Frustrating spins 1/2 and 3/2 on a sawtooth ring of 4 triangles

Sites 1, 2, 4, 5, 6, 8 have spin s = 1/2; sites 3, 7 have spin s = 3/2. H = Σ J Sᵢ·Sⱼ over 12 bonds:
J = 4 on 2–3, 3–4
J = 1 on 1–3, 1–7, 1–8, 3–5, 5–6, 5–7
J = x on 1–2, 4–5, 6–7, 7–8
As x rises from 0, bound the first point x* at which the ground state's total spin changes.

Bounds are rounded outwards (lower ones down, upper ones up), and the intercepts and slopes of the states' lines are rounded up. Percentages come from the printed bounds.

Write H = A + xB. For x ≤ 0, Lieb–Mattis applies to the sublattices {1,2,4,5} and {3,6,7,8}, of spins 4×1/2 = 2 and 2×3/2 + 2×1/2 = 4, so S = 2. Let E be the lowest energy with S = 2, and F that of the other 6 sectors. Certified diagonalization (<0.1 s) gives, at x = 0:
S | multiplets | energy ≥ | slope ⟨B⟩ ≤
0 | 20 | −13.159 | −2.040
1 | 49 | −13.702 | 0.323
2 | 55 | −14.073 | 1.788
3 | 42 | −11.399 | 1.813
4 | 22 | −7.601 | 1.725
5 | 7 | −1.025 | 1.815
The one sector left out has energy ≥ 9.499.

Split B into solvable pieces, with S(…) summing spins:
  S₇·S(6,8) ≥ −1×(3/2 + 1) = −2.5
  S₁·S₂ ≥ −(1/2)×(1/2 + 1) = −0.75; likewise S₄·S₅
So B ≥ −2.5 − 2×0.75 = −4. By Weyl, F ≥ −13.702 − 4x while E's state at x = 0 gives E ≤ −14.072 + 1.788x, so x* ≥ 0.37/5.788 ≥ 0.0639.

E and F are concave, so they lie above their chords and below their states' lines ⟨A⟩ + x⟨B⟩. The spin holds while one of E's lines is under F's chords, and has changed once one of F's lines is under E's chords. A coarse scan first finds the spin changed at x = 0.5, so start there.
x = 0.5: E ≥ −13.205 with line −14.032 + 1.657x, and F ≥ −14.191 (S = 0) with line −13.149 − 2.081x.
  −14.072 + 1.788x minus F's chord is −0.37 at 0 and 1.013 at 0.5, so x* ≥ 0.5×0.37/1.383 ≥ 0.13.
  −13.149 − 2.081x minus E's chord is 0.924 at 0 and −0.9845 at 0.5, so x* ≤ 0.5×0.924/1.9085 ≤ 0.25.
x = 0.2: E ≥ −13.719 with line −14.069 + 1.755x, and F ≥ −13.642 (S = 1) with line −13.498 − 0.717x.
  [0, 0.2] is safe: at worst, at 0.2, −13.718 < −13.642.
  −14.069 + 1.755x minus F's chord is −0.076 at 0.2 and 0.9995 at 0.5, so x* ≥ 0.2 + 0.3×0.076/1.0755 ≥ 0.221.
  −13.498 − 0.717x minus E's chord is 0.0776 at 0.2 and −0.6515 at 0.5, so x* ≤ 0.2 + 0.3×0.0776/0.7291 ≤ 0.232.
x = 0.24: E ≥ −13.6484 with line −14.0674 + 1.7462x, and F ≥ −13.671 (S = 1) with line −13.4956 − 0.7301x.
  −14.0674 + 1.7462x minus F's chord is −0.07616 at 0.2 and 0.022688 at 0.24, so x* ≥ 0.2 + 0.04×0.07616/0.098848 ≥ 0.2308.
  −13.4956 − 0.7301x minus E's chord is 0.07738 at 0.2 and −0.022424 at 0.24, so x* ≤ 0.2 + 0.04×0.07738/0.099804 ≤ 0.2311.

So 0.2308 ≤ x* ≤ 0.2311. The width is 0.13% of the lower end, and Weyl's bound reached 28% of that end. To first order in x, S = 0 would cross at (−13.159 + 14.073)/(1.788 + 2.04) ≈ 0.239. Classical spins start to cant near 0.250. Further diagonalization finds a ground state with S = 1 at x = 0.232; S = 0 at x = 0.5, 1, 1.5, 2 and 3; S = 1 at x = 5 and 10.